A nuclear rotor with two frozen quasiparticles at spin 7: bounds from sums of squares

A rigid core with rotational constants a_k = 4, 3, 12 carries a fixed angular momentum j = (11/2, 0, 13/2). Its energy is Σ a_k (S_k − j_k)², less the constant 628. On the 15 states of S = 7, with [S_x, S_y] = iS_z,
H = 4 S_x² + 3 S_y² + 12 S_z² − 44 S_x − 156 S_z.
Bound the lowest eigenvalue E.

Bounds are rounded outwards (lower ones down, upper ones up). Gaps and percentages come from the printed numbers, unless stated otherwise.

A coherent state along the unit vector n has ⟨S_x²⟩ = 45.5 n_x² + 3.5, so ⟨H⟩ = 182 n_x² + 136.5 n_y² + 546 n_z² − 308 n_x − 1092 n_z + 66.5. At n = (0.54, 0, √0.7084), E ≤ −579.06. At the unrounded minimum the curvatures of ⟨H⟩/S are 68.41 and 111.8, so harmonic fluctuations would lower its −579.061 by (√111.8 − √68.41)²/4, to −580.386 (uncertified). With m the projection on the unrounded best n, the states m = 6 and 5 lie 90.1 and 190 above m = 7, and |⟨7|H|5⟩| ≈ 15.9. Mixing m ≥ 5 gives E ≤ −580.409, m ≥ 3 gives E ≤ −580.457 and m ≥ −1 gives E ≤ −580.458.

Berezin–Lieb. H is an integral over coherent-state projectors, which resolve the identity, of a function found by S_x → 8 n_x and S_x² → 8·8.5 n_x² − 4. So E is at least that function's minimum on the sphere. The function is 272 n_x² + 204 n_y² + 816 n_z² − 352 n_x − 1248 n_z − 76. Completing squares, E ≥ −76 − 176²/272 − 624²/816 ≥ −667.06.

Real squares. Adding 0.95 times the Casimir S_x² + S_y² + S_z² = 56 gives H + 53.2 = 4.95 S_x² + 3.95 S_y² + 12.95 S_z² − 44 S_x − 156 S_z. Completing each square, E ≥ −53.2 − 22²/4.95 − 78²/12.95 ≥ −620.79. Equality would need the sharp values S_x ≈ 4.44, S_y = 0 and S_z ≈ 6.02, against ΔS_x ΔS_y ≥ |⟨S_z⟩|/2 ≈ 3.01.

Complex squares are positive too, and bring in the commutators:
A = 5.07 S_x + 3.14 iS_y − 19.365, A†A = 25.7049 S_x² + 9.8596 S_y² − 196.3611 S_x − 15.9198 S_z + 375.003225,
B = 13.07 S_z − 5.27 iS_y − 76.43, B†B = 27.7729 S_y² + 170.8249 S_z² − 68.8789 S_x − 1997.8802 S_z + 5841.5449.
With 1.07 times the Casimir,
H + 59.92 = 5.07 S_x² + 4.07 S_y² + 13.07 S_z² − 44 S_x − 156 S_z = A†A/5.07 + B†B/13.07 + r S_y² − 19.365²/5.07 − 76.43²/13.07,
where r = 4.07 − 3.14²/5.07 − 5.27²/13.07 ≈ 0.00037 > 0. So E ≥ −59.92 − 19.365²/5.07 − 76.43²/13.07 ≥ −580.83.

Diagonalization gives E ≤ −580.45868, which is about 1.40 below the best coherent state's −579.061. Gaps are shares of that 1.40. The ground state's unrounded moments give ⟨A†A/5.07⟩ ≈ 0.16, ⟨B†B/13.07⟩ ≈ 0.21 and ⟨r S_y²⟩ ≈ 0.0016. The harmonic estimate is too high by 5.2%. The best sums of squares of polynomials of degree d in the spin give these bounds, beside the (uncertified) moments of their dual solutions. Each row has its own certificate, which isn't printed, so d = 1 can beat the rounded squares above.
d | operators | E ≥ | gap | ⟨S_x²⟩ | ⟨S_y²⟩ | ⟨S_z²⟩ | ⟨S_x⟩ | ⟨S_z⟩ | time
1 | 4 | −580.82602 | 26% | 16.35 | 4.72 | 34.93 | 3.81 | 5.84 | 20 ms
2 | 9 | −580.45869 | 0.00071% | 16.48 | 4.43 | 35.08 | 3.81 | 5.85 | 50 ms
exact | – | −580.45869 | – | 16.48 | 4.43 | 35.08 | 3.81 | 5.85 | –

For other spins, with the linear terms multiplied by S/7, the energy, that scale and each method's gap are below. The row S = 7 uses the figures above, and the others unrounded ones.
S | E ≤ | scale | Berezin–Lieb | real squares | d = 1 | d = 2
7/2 | −137.22 | 0.524 | 8344% | 3668% | 63% | ≤0.01%
7 | −580.45 | 1.40 | 6186% | 2881% | 26% | 0.00071%
14 | −2385.20 | 3.19 | 5422% | 2592% | 12% | ≤0.01%
28 | −9667.68 | 6.80 | 5093% | 2465% | 5.8% | ≤0.01%